Closing an energy window from both sides: 7 electrons in 6 orbitals of the radical F[AsH] with its F–As–H angle at 145°

The radical AsFH (SMILES F[AsH]), with its F–As–H angle set to 145°. It lies in the xy plane. Bond lengths in Å: F–As 1.79; As–H 1.50. We keep 7 electrons in 6 localized ROHF/def2-SVP orbitals of the doublet, and freeze the other 36. Filled in the mean field: 1 = s(As), 2 = p(F), 3 = σ(As–H). Half filled: 4 = pz(As). Empty: 5 = σ*(F–As), 6 = σ*(As–H).

H = Σ h_pq E_pq + ½ Σ (pq|rs)(E_pq E_rs − δ_qr E_ps), where E_pq = a_p†a_q + b_p†b_q, and a and b annihilate up and down electrons. Our bounds are for this finite model, defined by these rounded integrals, with h_pq = h_qp, (pq|rs) = (qp|rs) = (rs|pq) and all others zero. Repulsion integrals under 5 were replaced by their mean field. All energies are in millihartree.
h11 = −2613, h22 = −2686, h33 = −2518, h44 = −2248, h55 = −2267, h66 = −1967, h12 = 48, h13 = −206, h15 = 67, h16 = −52, h23 = −35, h25 = −11, h26 = 22, h35 = −11, h36 = −117, h56 = 94
(11|11) = 486, (11|22) = 265, (11|33) = 324, (11|44) = 390, (11|55) = 361, (11|66) = 343, (22|22) = 869, (22|33) = 197, (22|44) = 266, (22|55) = 422, (22|66) = 245, (33|33) = 564, (33|44) = 334, (33|55) = 303, (33|66) = 483, (44|44) = 394, (44|55) = 339, (44|66) = 333, (55|55) = 407, (55|66) = 316, (66|66) = 460
(13|13) = 20, (14|14) = 78, (15|15) = 51, (16|16) = 39, (25|25) = 16, (26|26) = 15, (34|34) = 20, (35|35) = 15, (36|36) = 122, (45|45) = 22, (46|46) = 19, (56|56) = 18
(11|15) = 18, (11|16) = −15, (11|23) = 5, (11|25) = 8, (11|26) = 12, (11|35) = 10, (11|36) = 55, (11|56) = 20, (22|13) = −6, (22|15) = −59, (22|16) = −27, (22|23) = 10, (22|26) = −80, (22|35) = −10, (22|36) = 39, (22|56) = 16, (33|13) = 42, (33|15) = 17, (33|16) = 58, (33|23) = −14, (33|26) = 22, (33|35) = 11, (33|36) = −81, (33|56) = −11, (44|13) = 20, (44|15) = −8, (44|16) = 19, (44|26) = 7, (44|36) = 44, (55|13) = 14, (55|15) = −26, (55|16) = 6, (55|23) = 6, (55|26) = −13, (55|35) = −8, (55|36) = 45, (66|13) = 22, (66|16) = 34, (66|23) = −8, (66|26) = 18, (66|35) = 5, (66|36) = −67, (66|56) = −5
(12|15) = 5, (12|16) = 6, (13|16) = 24, (13|36) = 6, (13|56) = −6, (14|34) = 18, (14|45) = −11, (14|46) = 18, (15|16) = 12, (15|35) = 13, (15|36) = −14, (15|56) = 7, (16|36) = −11, (16|56) = −10, (23|36) = 11, (26|36) = −7, (34|46) = 17, (35|36) = −12, (35|56) = 12

We want a narrow window on the energy E of the lowest doublet. Is the lower bound or the trial state more at fault? The variational 2-RDM (two-electron reduced density matrix) lower bound, or bootstrap, is a semidefinite program. Its unknowns are the one- and two-body moments (expectation values), and it minimizes ⟨H⟩ under conditions that the true state meets. The moments that it finds, the minimizer, need not be those of any state. They can be taken real, and averaged over spin rotations and the changes of orbitals' signs that leave H unchanged. For an open shell, averaging over rotations makes the program smaller but the bound weaker. We start with the sum rules ⟨N⟩ = 7, ⟨E_pq N⟩ = 7⟨E_pq⟩ and ⟨S²⟩ = ¾, and with ⟨O†O⟩ ≥ 0 for every O that removes two electrons (the P condition), adds two (Q) or moves one (G). At each step we try further conditions, going on to larger ones, up to a limit, if none gains much. We shortlist them by their results, and from that list keep the cheapest that gains at least half as much as the best. We then try some larger trial states, and take the smallest that would gain more than that condition did. As if full CI were out of reach, we allow at most 178 coefficients.

For orbital 1, say, α1 = a1†a1, β1 = b1†b1, α1′ = 1 − α1, n1 = E11, m1 = 2 − n1, q1 = n1 − 1, S1 is its spin, and z1 and s1 project on zero and single occupation. A configuration lists the number of electrons in each orbital. The upper bound comes from a cheap configuration-interaction (CI) trial state, here CI in the configurations 222100, 220102, 022120 and 022102, at −10992.475. Its main configurations, with their weights rounded down, are 222100 98.7%, 220102 0.99%, 022120 0.20%, 022102 0.05%. We start from the minimizer's likeliest configuration, and add others, now and later, in order of their gains in perturbation theory. Numbers are computed in floating point unless they are called proved. Proved bounds are rounded outwards. Unproved energies and gains can be off by 1 in their last digit, as we round them so that they add up. Working uses the printed numbers, an expectation value given without working uses the unrounded moments, and a 0 may be a small number rounded.

Step 1. P, Q and G give −11002.966, which leaves a gap of 10.491. We show a few of the moments, rounded, in units of 10⁻⁴. We mostly pick ones that differ a lot from the trial state's, or that a test below depends on.
moment | meaning | trial state | minimizer
m3 | holes in σ(As–H) | 198 | 359
n5 | electrons in σ*(F–As) | 41 | 175
z1 | s(As) empty | 26 | 61
z3 | σ(As–H) empty | 99 | 162
S1·S4 | spin correlation of s(As) and pz(As) | 0 | −33
S3·S4 | spin correlation of σ(As–H) and pz(As) | 0 | 30
E63² | a pair from σ(As–H) to σ*(As–H) | −1980 | −2337
Against the trial state, the minimizer changes the terms of H that move no electrons by +16.08. Among the others, it saves most on moving a pair from σ(As–H) to σ*(As–H) (−4.36), then an electron from s(As) to σ*(As–H) (−3.51), then an electron from σ*(F–As) to σ*(As–H) (−3.12).

Erdahl's T1 condition is ⟨O†O + OO†⟩ ≥ 0 for any sum O of products of three annihilators. The three-body terms cancel. T2 is like T1, but for products of a creator followed by two annihilators. The negative eigenvalues of the whole T1 matrix, over spin orbitals, add up to −953 in those units, with most weight on products of the orbitals 346 (18%), 156 (16%), 145 (14%) and 344 (8%). Those of T2 add up to −3670, led by 1†14 (7%), 6†46 (5%), 1†36 (4%) and 3†15 (4%).

To find the numbered tests, we scan thousands of simple inequalities at the minimizer, and pick a few that it breaks, favouring short ones with a large estimated gain.

(1) The spin of s(As) can't pair fully with σ(As–H) and pz(As) at once. They have spin j ≤ 1, and its product with a spin ½ is at least −(j + 1)/2. So S1·(S3 + S4) ≥ −s1.
⟨s1 + S1·S3 + S1·S4⟩ = 26 + (−17) + (−33) = −24, which is impossible. The trial state gives 0.

(2) The spin of pz(As) can couple to σ(As–H) only while that holds one electron, and S3·S4 is −¾ in a singlet and ¼ in a triplet. So S3·S4 ≤ ¼ s3.
⟨¼ s3 − S3·S4⟩ = ¼(36) − 30 = −21, which is impossible. The trial state gives 0.

Braces limit O to some orbitals. Three sets in braces give the orbitals for each of O's three factors. We can ask that a few orbitals have a positive reduced density matrix, with only the electron numbers and spins that the other orbitals can complete. Its higher moments are new unknowns, shared with any other condition on those orbitals.
A condition's cost is its number of Lagrange multipliers: one for an equation or inequality, and r(r + 1)/2 for each spin block with r rows, which makes 2034 for P, Q and G. Its least eigenvalue is that of its matrix at the current minimizer, in the moments' units, with a row for each distinct product of operators. Its gain is the rise in the bound when we add it and solve again. A density matrix has a row for each allowed state. Higher moments are chosen to make the least eigenvalue as large as possible, even where kept conditions share them.
To search for good orbitals for a type of condition, we estimate the gains of many choices, solve with up to three of the most promising, and list the best. Other candidates may just take the orbitals of a numbered test. In all we solve with 16 conditions, and list 8.
condition | cost | least eigenvalue | gain
(2) alone | 1 | – | 0.030
(1) alone | 1 | – | 0.053
(2) for every choice of orbitals | 30 | – | 0.034
T2 on {5,6} | 39 | −13 | 0.086
(1) for every choice of orbitals | 60 | – | 0.053
T1 on {1,3}{3,4}{4,6} | 88 | −67 | 0.564
density matrix of {1,3,4} | 104 | −5.7 | 0.587
T2 on {1,3,6}†{4}{1,4,5,6} | 276 | −73 | 0.995
We keep T1 on {1,3}{3,4}{4,6}, and the gap falls to 9.927.

We can also lower the upper bound. The trial state has 4 coefficients, one for each spin-adapted configuration, and we try some with more.
trial state | coefficients | fall in energy
the same CI with 121102, 220111, 221101 and 122101 added | 12 | 4.121
the same CI with 121102, 220111, 221101, 122101, 121111, 122110, 202120 and 211102 added | 22 | 5.360
CI with a fixed number of electrons in each group of orbitals (2 in {1,5}, 3 in {2,4}, 2 in {3,6}) | 34 | 1.179
multireference CISD (up to two electrons moved from 222100, 220102 or 022120) | 168 | 6.135
We move to the same CI with 121102, 220111, 221101 and 122101 added, at −10996.596, and the gap falls to 5.806.

Step 2.
moment | meaning | trial state | minimizer
m1 | holes in s(As) | 74 | 157
n5 | electrons in σ*(F–As) | 52 | 182
m1n5 | holes in s(As) times electrons in σ*(F–As) | 82 | 231
S4·S5 | spin correlation of pz(As) and σ*(F–As) | 0 | 22
E61 | an electron from s(As) to σ*(As–H) | 125 | 63

The negative eigenvalues of T1 add up to −689, led by 145 (13%), 346 (12%), 136 (12%) and 156 (9%). Those of T2 add up to −2592, led by 1†14 (7%), 6†46 (5%), 4†15 (5%) and 1†36 (4%).

(3) While σ*(F–As) holds one electron, the other orbitals have spin 0 or 1, to make ½ in all. Then S5·S = ½(S² + S5² − (S − S5)²) is ¾ or −¼. So S5·S ≤ ¾ s5.
⟨S5·S⟩ = ⟨¾ s5 + S1·S5 + S2·S5 + S3·S5 + S4·S5 + S5·S6⟩ = ¾(54) + 8 + 1 + 1 + 22 + (−11) = 61.5
⟨¾ s5 − S5·S⟩ = ¾(54) − 61.5 = −21, which is impossible. The trial state gives 8.7.

(4) X = α4 + β5 + α6 − α1′ − α3′ takes integer values, so X(X − 1) ≥ 0.
⟨½X(X − 1)⟩ = ⟨α1′ + α3′ + α1′α3′ − α1′α4 − α1′β5 − α1′α6 − α3′α4 − α3′β5 − α3′α6 + α4β5 + α4α6 + β5α6⟩ = 79 + 179 + 19 − 52 − 60 − 41 − 102 − 30 − 159 + 37 + 88 + 32 = −10, which is impossible. The trial state gives 5.8. Mixing in 10/15.8 ≈ 63% of the trial state would repair it, so alone it can close at most that much of the gap.

T2′ extends T2 by letting each of its two squares add its own single annihilators, on any of the same orbitals, to O.
We solve with 15 conditions, and list 7.
condition | cost | least eigenvalue | gain
(4) alone | 1 | – | 0.023
(3) for every choice of orbitals | 6 | – | 0.034
density matrix of {1,5,6} | 104 | −1.7 | 0.614
T2 on {1,3}†{4}{1,3,5,6} | 172 | −30 | 0.442
T2 on {1,3,6}†{4}{1,4,5,6} | 276 | −39 | 0.591
T2 on {1,3,6} | 423 | −15 | 0.295
T2′ on {1,3,6} | 606 | −16 | 0.455
We keep the density matrix of {1,5,6}, and the gap falls to 5.192.

trial state | coefficients | fall in energy
the same CI with 122110 and 220120 added | 15 | 0.855
the same CI with 122110, 220120, 121111 and 202120 added | 21 | 1.339
multireference CISD (up to two electrons moved from 222100 or 220102) | 130 | 2.001
CISDT (up to three electrons moved from 222100) | 172 | 1.930
We move to the same CI with 122110 and 220120 added, at −10997.451, and the gap falls to 4.337.

Step 3.
moment | meaning | trial state | minimizer
n5 | electrons in σ*(F–As) | 70 | 165
s4 | pz(As) singly occupied | 10000 | 9941
m1n5 | holes in s(As) times electrons in σ*(F–As) | 93 | 201
S4·S5 | spin correlation of pz(As) and σ*(F–As) | −5 | 23
E51² | a pair from s(As) to σ*(F–As) | −897 | −1216
Against the trial state, the minimizer changes the terms of H that move no electrons by +7.55. Among the others, it saves most on moving a pair from s(As) to σ*(F–As) (−1.63), then an electron from s(As) to σ*(As–H) (−1.47), then an electron from σ(As–H) to σ*(As–H) (−1.31).

The negative eigenvalues of T1 add up to −619, led by 346 (15%), 145 (12%), 156 (11%) and 356 (10%). Those of T2 add up to −2098, led by 6†46 (6%), 1†14 (6%), 4†15 (5%) and 1†36 (5%).

(5) The spin of pz(As) can couple to σ*(F–As) only while that holds one electron. So S4·S5 ≤ ¼ s5.
⟨¼ s5 − S4·S5⟩ = ¼(56) − 23 = −9, which is impossible. The trial state gives 11.4.

(6) This tests the amplitude for moving an electron from s(As) to σ(As–H) with the T1 operators u = b1a5a6, v = b3a5a6 and w = a3b5a6, writing (u,v) for ⟨u†v + vu†⟩.
(u,u) = ⟨β1α5α6 + β1′α5′α6′⟩ = ⟨β1′ − β1′α5 − β1′α6 + α5α6⟩ = 75 − 51 − 33 + 16 = 7
(v,v) = ⟨β3α5α6 + β3′α5′α6′⟩ = ⟨β3′ − β3′α5 − β3′α6 + α5α6⟩ = 182 − 24 − 161 + 16 = 13
(w,w) = ⟨α3β5α6 + α3′β5′α6′⟩ = ⟨α3′ − α3′β5 − α3′α6 + β5α6⟩ = 182 − 24 − 158 + 28 = 28
(u,v) = ⟨−b3†b1 + b3†b1α5 + b3†b1α6⟩ = −41 + (−3) + 24 = −20
(u,w) = ⟨−a3†b5†b1a5⟩ = −8
(v,w) = ⟨−a3†b5†b3a5⟩ = −3
For O = 3u + 2v + w, (O,O) = 9(7) + 4(13) + 28 + 12(−20) + 6(−8) + 4(−3) = −157, which is impossible. The trial state gives 71. So alone it can close at most 157/228 ≈ 69% of the gap.

We solve with 14 conditions, and list 9.
condition | cost | least eigenvalue | gain
(6) alone | 1 | – | 0.098
(6) with any coefficients | 6 | −12 | 0.103
density matrix of {4,5} | 15 | −4.5 | 0.021
(5) for every choice of orbitals | 30 | – | 0.021
T2 on {1,3} | 39 | −4.1 | 0.007
T1 on {1,3,5,6} | 220 | −24 | 0.869
T2 on {1,3,6}†{4}{1,4,5,6} | 276 | −41 | 0.516
density matrices of {1,3,4}, {1,3,6} and {3,5,6} | 312 | −1.4 | 0.850
T2 on {1,3,4}†{1,3}{4,5,6} | 837 | −30 | 0.602
We keep T1 on {1,3,5,6}, and the gap falls to 3.468.

trial state | coefficients | fall in energy
the same CI with 121111, 202120, 211102 and 202102 added | 24 | 0.778
CI with at most one singly occupied orbital | 60 | −4.495
CISD (up to two electrons moved from 222100) | 87 | 0.980
CISDT (up to three electrons moved from 222100) | 172 | 1.075
We move to CISD (up to two electrons moved from 222100), at −10998.431, and the gap falls to 2.488.

Step 4.
moment | meaning | trial state | minimizer
n5 | electrons in σ*(F–As) | 79 | 145
m1n5 | holes in s(As) times electrons in σ*(F–As) | 91 | 174
S4·S5 | spin correlation of pz(As) and σ*(F–As) | −7 | 21
E61 | an electron from s(As) to σ*(As–H) | 98 | 89
E51² | a pair from s(As) to σ*(F–As) | −859 | −1127

The negative eigenvalues of T1 add up to −370, led by 145 (18%), 346 (16%), 356 (7%) and 345 (6%). Those of T2 add up to −1638, led by 6†46 (6%), 1†14 (6%), 5†45 (4%) and 1†36 (4%).

(7) This tests the amplitude for moving an electron from s(As) to σ*(F–As) with the T1 operators u = a1a4b5, v = a1b4a5 and w = a1b1a4.
(u,u) = ⟨α1α4β5 + α1′α4′β5′⟩ = ⟨α1′ − α1′α4 − α1′β5 + α4β5⟩ = 60 − 41 − 43 + 29 = 5
(v,v) = ⟨α1β4α5 + α1′β4′α5′⟩ = ⟨α1′ − α1′β4 − α1′α5 + β4α5⟩ = 60 − 33 − 44 + 29 = 12
(w,w) = ⟨α1β1α4 + α1′β1′α4′⟩ = ⟨α4 + α1′β1′ − α1′α4 − β1′α4⟩ = 5003 + 48 − 41 − 33 = 4977
(u,v) = ⟨−a4†b5†b4a5⟩ = 14
(u,w) = ⟨b5†b1α1′ − b5†b1α4⟩ = −3 − 103 = −106
(v,w) = ⟨a5†b4†b1a4⟩ = 159
For O = 17u − 15v + w, (O,O) = 289(5) + 225(12) + 4977 − 510(14) + 34(−106) − 30(159) = −6392, which is impossible. The trial state gives 10978.

We solve with 12 conditions, and list 7.
condition | cost | least eigenvalue | gain
T1 on {1}{4}{1,5} | 7 | −13 | 0.062
T2 on {4,5} | 39 | −8.1 | 0.012
(7) for every choice of orbitals | 120 | – | 0.061
T1 on {4}{1,3,5}{1,3,5,6} | 141 | −35 | 0.520
density matrices of {1,3,4}, {1,3,6} and {3,5,6} | 312 | −0.64 | 0.211
density matrices of {1,3,4}, {1,3,6}, {1,4,5} and {4,5,6} | 416 | −3.0 | 0.311
T2′ on {1,4,5} | 606 | −28 | 0.153
We keep T1 on {4}{1,3,5}{1,3,5,6}, and the gap falls to 1.968.

trial state | coefficients | fall in energy
the same CI with 020122, 120112 and 120121 added | 92 | 0.153
the same CI with 020122, 120112, 120121, 200122, 012121, 021121, 021112 and 002122 added | 100 | 0.172
multireference CISD (up to two electrons moved from 222100 or 220102) | 130 | 0.166
multireference CISD (up to two electrons moved from 222100, 220102 or 022120) | 168 | 0.179
The condition gained more, so the trial state stays.

Step 5.
moment | meaning | trial state | minimizer
m2 | holes in p(F) | 8 | 50
n5 | electrons in σ*(F–As) | 79 | 146
q4n5 | excess electrons in pz(As) times electrons in σ*(F–As) | 0 | 23
E51² | a pair from s(As) to σ*(F–As) | −859 | −1071
E54² | a pair from pz(As) to σ*(F–As) | 0 | −19
Against the trial state, the minimizer changes the terms of H that move no electrons by +4.75. Among the others, it saves most on moving a pair from s(As) to σ*(F–As) (−1.08), then an electron from s(As) to σ*(As–H) (−0.87), then an electron from s(As) to σ(As–H) (−0.69).

The negative eigenvalues of T1 add up to −241, led by 356 (11%), 256 (10%), 156 (8%) and 346 (8%). Those of T2 add up to −1269, led by 1†14 (5%), 6†46 (5%), 1†25 (4%) and 3†26 (4%).

(8) An orbital that is empty or doubly occupied acts as a spin ½ (Anderson's pseudospin), which adding a pair flips. W = ¼[(n4 − 1)(n5 − 1) − (E45² + E54²)] is a product of the pseudospins of pz(As) and σ*(F–As). It is ¼ or −¾ if neither is singly occupied, and otherwise 0. So W ≤ ¼(1 − s4).
⟨¼(1 − s4) − W⟩ = ⟨¼ + ¼ q4 − ¼ s4 − ¼ q4n5 + ½ E54²⟩ = 2500 + ¼(11) − ¼(9974) − ¼(23) + ½(−19) = −6, which is impossible. The trial state gives 0.

We solve with 12 conditions, and list 6.
condition | cost | least eigenvalue | gain
(8) alone | 1 | – | 0.006
T2′ on {1,2} | 81 | −1.5 | 0.004
density matrices of {1,2,5}, {1,3,4} and {4,5,6} | 312 | −1.2 | 0.206
density matrices of {1,3,4}, {1,3,6}, {1,4,5} and {4,5,6} | 416 | −1.2 | 0.107
T2 on {1,3,4} | 423 | −8.1 | 0.029
T2 on {1,2,3,5,6}†{4}{1,3,5,6} | 1030 | −24 | 0.423
We keep T2 on {1,2,3,5,6}†{4}{1,3,5,6}, and the gap falls to 1.545.

trial state | coefficients | fall in energy
the same CI with 020122, 120112 and 120121 added | 92 | 0.153
multireference CISD (up to two electrons moved from 222100 or 220102) | 130 | 0.166
multireference CISD (up to two electrons moved from 222100, 220102 or 022120) | 168 | 0.179
CISDT (up to three electrons moved from 222100) | 172 | 0.095
The condition gained more, so the trial state stays.

We stop here, at our limit of five steps.

These five additions cost 1583. Leaving out each addition in turn would lose 0.030, 0.126, 0.550, 0.017 and 0.423. For comparison, with the last trial state, P, Q and G would leave 1.626 with all of T1 at a cost of 2695, or 0.213 with all of T2′ at a cost of 30201.

For the member of the multiplet with Sz = S, which S₊ annihilates, instead of the average over rotations, P, Q and G alone would cost 5772 and leave an energy gap of 1.885.

For the conditions that we kept, the Lagrange multipliers write H as a constant plus terms with nonnegative expectation values (a sum-of-squares certificate, too long to print). Rounding them and the trial state, checking in exact arithmetic and rounding the result outwards proves −10999.977 ≤ E ≤ −10998.430.
Evaluating the certificate in the trial state shows where the remaining gap is, rounded so as to add up: 0.081 in P, 0.207 in Q, 0.736 in G, 0.005 in T1 on {1,3}{3,4}{4,6}, 0.131 in the density matrix of {1,5,6}, 0.192 in T1 on {1,3,5,6}, 0.051 in T1 on {4}{1,3,5}{1,3,5,6} and 0.142 in T2 on {1,2,3,5,6}†{4}{1,3,5,6}. Full CI, which is affordable here, gives −10998.611, so 0.180 of the gap is the trial state's own error.